Moment hierarchy for the spin-3/2 Heisenberg model on the breathing pyrochlore lattice, J = (0.4, 1)

Spins 3/2 sit on the infinite breathing pyrochlore lattice. Its 3D cell has four sites (A1 to A4), and A2(0,0,1) is A2 shifted by (0,0,1) cells. Each cell's twelve bonds form two symmetry classes:
class 1, J₁ = 0.4: A1–A2, A1–A3, A1–A4, A2–A3, A2–A4, A3–A4 (making tetrahedra)
class 2, J₂ = 1: A1–A2(0,0,1), A1–A3(0,−1,0), A1–A4(−1,0,0), A2–A3(0,−1,−1), A2–A4(−1,0,−1), A3–A4(−1,1,0) (making tetrahedra)
H = Σ J Sᵢ·Sⱼ counts each bond once, with ħ = 1. Bound the ground-state energy per site, e.

Bounds and proved ranges are rounded outwards (lower ends down, upper ends up), and a tiny safety margin can shift even round values. Gaps and percentages come from the printed numbers.

Let c₁, c₂ be the means of ⟨S·S⟩ over each class. Then e = 0.6 c₁ + 1.5 c₂. Adding angular momenta shows 6c₂ ≥ −15/2 on a tetrahedron (A1, A2(0,0,1), A3(0,−1,0), A4(−1,0,0)) and 6c₁ ≥ −15/2 on a tetrahedron (A1, A2, A3, A4). Multiplying by 0.25 and 0.1 and summing gives e ≥ −2.6250.

Any state bounds e from above. These repeat a unit along the given cell vectors, perhaps with commuting or disjoint gates on top, so that interval arithmetic can evaluate them on the infinite lattice.
optimized unit | repeated by | e ≤
four unentangled spins | (1,0,0) (0,1,0) (0,0,1) | −1.575 + 10⁻⁶
four spins with 12 commuting gates exp(−iθSᶻSᶻ), one a bond, in local axes | (1,0,0) (0,1,0) (0,0,1) | −1.9757
one 8-site cluster | (1,0,0) (1,−1,1) (0,1,1) | −2.0436
one 4-site cluster joined by two 2-site gates | (1,0,0) (0,1,0) (0,0,1) | −2.0864

The matrix ⟨P†Q⟩ over any list of operators is positive semidefinite in every state. A ground state averaged over symmetries keeps its energy, so entries can be equated under translations and 24 point operations, and many vanish or coincide by spin symmetries and time reversal. Optimizing over the remaining entries, or moments, is a semidefinite program, whose dual certificate is verified in interval arithmetic. The list is centred on A1, with 1 included, and reach is the sum of an operator's sites' distances from the centre, in bonds. For example, with A1, A2, A2(0,0,1) as sites 0 to 2, the matrix's real part, summed over components, includes
P \ Q | S₀ | S₁ | S₂ | iS₀×S₁ | iS₀×S₂
S₀ | 15/4 | c₁ | c₂ | −c₁ | −c₂
S₁ | c₁ | 15/4 | ⟨S₁·S₂⟩ | c₁ | 0
S₂ | c₂ | ⟨S₁·S₂⟩ | 15/4 | 0 | c₂
iS₀×S₁ | −c₁ | c₁ | 0 | 225/16 − c₁ − ⟨(S₀·S₁)²⟩ | (15/4)⟨S₁·S₂⟩ − Re⟨(S₀·S₁)(S₀·S₂)⟩
iS₀×S₂ | −c₂ | 0 | c₂ | (15/4)⟨S₁·S₂⟩ − Re⟨(S₀·S₁)(S₀·S₂)⟩ | 225/16 − c₂ − ⟨(S₀·S₂)²⟩

rung | operators added (how many) | moments | e ≥ | relative gap to −2.0864 | uncertified c₁, c₂ | seconds
1 | Sᵢ to reach 1 (7) | 4 | −2.6251 | 26% | −1.25, −1.25 | <0.1
2 | Sᵢ to reach 3 (73) | 53 | −2.6251 | 26% | −1.25, −1.25 | <0.1
3 | Sᵢ·Sⱼ on bonds to reach 4 (48) | 133 | −2.6251 | 26% | −1.25, −1.25 | <0.1
4 | Sᵢ×Sⱼ on bonds to reach 5 (102) | 495 | −2.3337 | 12% | −0.97, −1.17 | 0.8
5 | rank-2 SᵢSⱼ on bonds to reach 4 (48) | 495 | −2.3336 | 12% | −0.97, −1.17 | 0.8
6 | products of spins two steps apart to reach 2 (81) | 1102 | −2.3249 | 11% | −0.96, −1.16 | 2
7 | three-spin products to reach 2 (60) | 1360 | −2.2648 | 8.6% | −0.90, −1.15 | 4
8 | Sᵢ·Sⱼ on bonds to reach 5 (102); rank-2 SᵢSⱼ on bonds to reach 5 (102); products of spins two steps apart to reach 3 (189); three-spin products to reach 5 (356) | 6898 | −2.2447* | 7.6% | −0.88, −1.14 | 140
Rank 2 is the symmetric traceless part of the tensor product, and pairs two steps apart get all three products. Three-spin products live on connected triples, as Sᵢ(Sⱼ·Sₖ) and Sᵢ·(Sⱼ×Sₖ). A * marks a valid bound from a solve that stopped short. Here and below, a list inherits the bound of any list that it contains, where that is higher than its own solve gave.

Starting from rung 7's −2.2648, each group of operators is either dropped or extended by one shell, and the extensions' gains were used to choose rung 8:
operators | e ≥ if dropped | next reach (how many) | moments | e ≥ if extended
Sᵢ | −2.3235* | 4 (151) | 1895 | −2.2648
Sᵢ·Sⱼ on bonds | −2.2847* | 5 (102) | 1603 | −2.2641
Sᵢ×Sⱼ on bonds | −2.3460 | 6 (168) | 1816 | −2.2648*
rank-2 SᵢSⱼ on bonds | −2.2648 | 5 (102) | 1603 | −2.2648
products of spins two steps apart | −2.2670* | 3 (189) | 2108 | −2.2635
three-spin products | −2.3249 | 3 (140) | 1949 | −2.2452

Rung 8 raises the −2.6250 worked out above to −2.2447, with a separate certificate that isn't printed. So −2.2447 ≤ e ≤ −2.0864, which is 0.5114 to 0.6697 below the unentangled state's −1.575. Minimizing and maximizing a mean under rung 7 and e ≤ −2.0864 bounds it too.
symmetry-averaged mean | rung 8, uncertified | best trial state | proved range
c₁ | −0.878 | −0.701 | −1.134 to −0.384 (valid, but the solve stopped short)
c₂ | −1.145 | −1.110 | −1.238 to −0.937
S·S on A1–A2(−1,0,0) (2 steps) | 0.258 | not run | −0.697 to 0.934
S·S on A1–A1(1,0,0) (2 steps) | 0.259 | not run | −1.109 to 2.067
S·S on A1–A1(1,−1,0) (3 steps) | −0.103 | not run | ≥ −1.488
S·S on A1–A2(1,−1,0) (3 steps) | −0.077 | not run | −1.113 to 1.096
S·S on A1–A1(1,1,1) (4 steps) | 0.068 | not run | not run

At other values of J₁, rung 7 and a state with commuting gates, its repeating unit and angles chosen afresh for each row, give these bounds, beside the rung's uncertified means:
J₁ | e ≥ | e ≤ | relative gap | c₁ | c₂ | S·S on A1–A2(−1,0,0)
−0.2 | −2.2437 | −2.1120 | 6.2% | 1.82 | −1.13 | −0.65
0 | −1.8751 | −1.5585 | 20% | −0.0003 | −1.25 | 0.0001
0.6 | −2.5479 | −2.2310 | 14% | −0.98 | −1.11 | 0.28
0.8 | −2.8485 | −2.4975 | 14% | −1.02 | −1.08 | 0.29
1.2 | −3.4797 | −3.0513 | 14% | −1.08 | −1.03 | 0.29
The row for J₁ = 0.2 is left out, as the solver stopped short there.